Sum-rule bounds on the frontier π polarizability of 4-nitrophenol

4-Nitrophenol, C₆H₅NO₃, has the SMILES Oc1ccc([N+](=O)[O-])cc1, whose order numbers its heavy atoms. It is held planar, with these (y, z) in Å: O1 (−0.12, 3.00), C2 (−0.06, 1.65), C3 (1.16, 0.95), C4 (1.17, −0.44), C5 (−0.05, −1.12), N6 (−0.04, −2.59), O7 (1.05, −3.16), O8 (−1.13, −3.16), C9 (−1.27, −0.44), C10 (−1.27, 0.94), H on O1 (0.77, 3.37). The other hydrogens lie on the outer bisectors, with C–H = 1.09 Å. Ĥ is the Coulomb Hamiltonian of 8 of its 12 valence π electrons (64 electrons in all are frozen) in 8 orbitals: π₃² π₄² π₅² π₆² of Hartree–Fock (RHF) in 6-31G, and the 4 virtual π combinations closest to the STO-3G space. Its rounded integrals define a finite-basis problem, not the continuum one. Energies are in Eh, with totals counted from E(RHF) = −508.797 Eh. The Fock levels are π₃ −0.523 (22% on C5), π₄ −0.444 (50% each on O7 and O8), π₅ −0.384 (29% on C3), π₆ −0.360 (29% on C5), π₇ 0.089 (30% on N6), π₈ 0.192, π₉ 0.217 (28% on C2) and π₁₀ 0.417. Percentages are uncertified weights of orbitals on atoms and, below, of vectors in excitations i → a of the RHF determinant (only the largest are listed).

ψ is the lowest of 1764 ¹A′ states (in Cs). An excited state n, at ω above it, has strength s = |⟨n|Z|ψ⟩|², where Z sums the electrons' coordinates. Bound α_zz = 2Σs/ω, and likewise α_yy, in atomic units, from the sums m_k = Σsωᵏ, which are expectation values in ψ, and a sharp floor under ω. Bounds are rounded outwards. Widths are taken from the printed bounds; other table entries, intermediate steps and diagnostics use unrounded values.

Z takes ψ into 1763 excited ¹A′ states, as 43% π₆ → π₇, 28% π₅ → π₈ and 11% π₆ → π₉. The lowest (35% π₆ → π₈) has ω ≥ Δ = 0.235. Both ψ and Δ come from an untimed diagonalization, and are then verified. The sums are m₀ = 6.79120, m₁ = 2.51642, m₂ = 1.00427 and m₃ = 0.446753. Putting every ω at Δ gives Unsöld's α_zz ≤ 2m₀/Δ = 13.582/0.235 ≈ 57.8. The mean is a₁ = m₁/m₀ = 0.37054, so by convexity α_zz ≥ 13.582/0.37054 ≈ 36.6. With the variance b₁² = m₂/m₀ − a₁² ≈ 0.01058, the worst case is a 2×2 matrix with elements a₁, b₁ and a* that has one level at Δ. That needs a* = 0.235 + 0.01058/(0.37054 − 0.235) ≈ 0.313, so α_zz ≤ 13.582/(0.37054 − 0.01058/0.3130) ≈ 40.4. From m₃ the true element is a₂ ≈ 0.6684, and 13.582/(0.37054 − 0.01058/0.6684) ≈ 38.29 is a lower bound again. In general the sums through m_2k fix k Lanczos steps, and α_zz = 2m₀/(a₁ − b₁²/(a₂ − b₂²/…)). As the derivatives of 1/ω alternate in sign, this is too low when cut off after a_k (Gauss), and too high when closed by the a* that puts a pole at Δ (Radau):
k | a_k | b_k | a* | α_zz ≥ | ≤ | width/middle
1 | 0.3705 | 0.1028 | 0.3130 | 36.6 | 40.4 | 9.9%
2 | 0.6684 | 0.3424 | 0.5650 | 38.29 | 39.08 | 2.0%
3 | 0.8958 | 0.3579 | 0.6222 | 38.71 | 38.89 | 0.46%
4 | 1.393 | 0.5575 | 0.6382 | 38.774 | 38.816 | 0.11%
5 | 1.652 | 0.6139 | 0.6066 | 38.7855 | 38.7947 | 0.024%

The 5 steps take 16 ms. At k = 2, Gauss puts the rounded strengths 6.190 at 0.338 and 0.602 at 0.700, and Radau 1.474 at 0.235, 5.203 at 0.396 and 0.114 at 0.973. The uncertified spectrum's main lines are 2.90 at 0.284 (79% π₆ → π₇), 0.257 at 0.361 (32% π₃ → π₇) and 2.96 at 0.423 (53% π₅ → π₈). Radau's pole at Δ gives 32% of its bound, but the real level only 0.037% of α_zz. The upper side has 37% of the unrounded slack. The oscillator strengths sum to 2m₁ = 5.03, against 8 active electrons.

Y takes ψ into 1763 excited ¹A′ states, as 27% π₄ → π₇, 25% π₆ → π₈ and 22% π₅ → π₉. The lowest (35% π₆ → π₈) has ω ≥ Δ = 0.235. Here m₀ = 6.621, so α_yy ≤ 13.24/0.235 ≈ 56.4, and then:
k | a_k | b_k | a* | α_yy ≥ | ≤ | width/middle
1 | 0.4413 | 0.07986 | 0.2659 | 30.0 | 31.8 | 5.8%
2 | 0.7748 | 0.2682 | 0.3763 | 30.57 | 30.78 | 0.68%
3 | 0.8120 | 0.4191 | 0.6382 | 30.655 | 30.702 | 0.15%

By each table's last row, the difference α_zz − α_yy lies in [8.0835, 8.1397], and its sign is settled at k = 1. At a frequency ν < 0.235, 2/ω becomes 1/(ω − ν) + 1/(ω + ν). At k = 5, the ν² coefficient of α_zz lies in [360.3, 362.5], and α_zz(ν) in:
ν | k = 1 | k = 2 | k = 5
0.07 | [38.0, 42.9] | [39.9, 41.2] | [40.647, 40.671]
0.14 | [42.7, 54.1] | [45.9, 49.8] | [47.72, 47.90]
0.21 | [54.0, 129.5] | [61.3, 99.2] | [69.7, 75.1]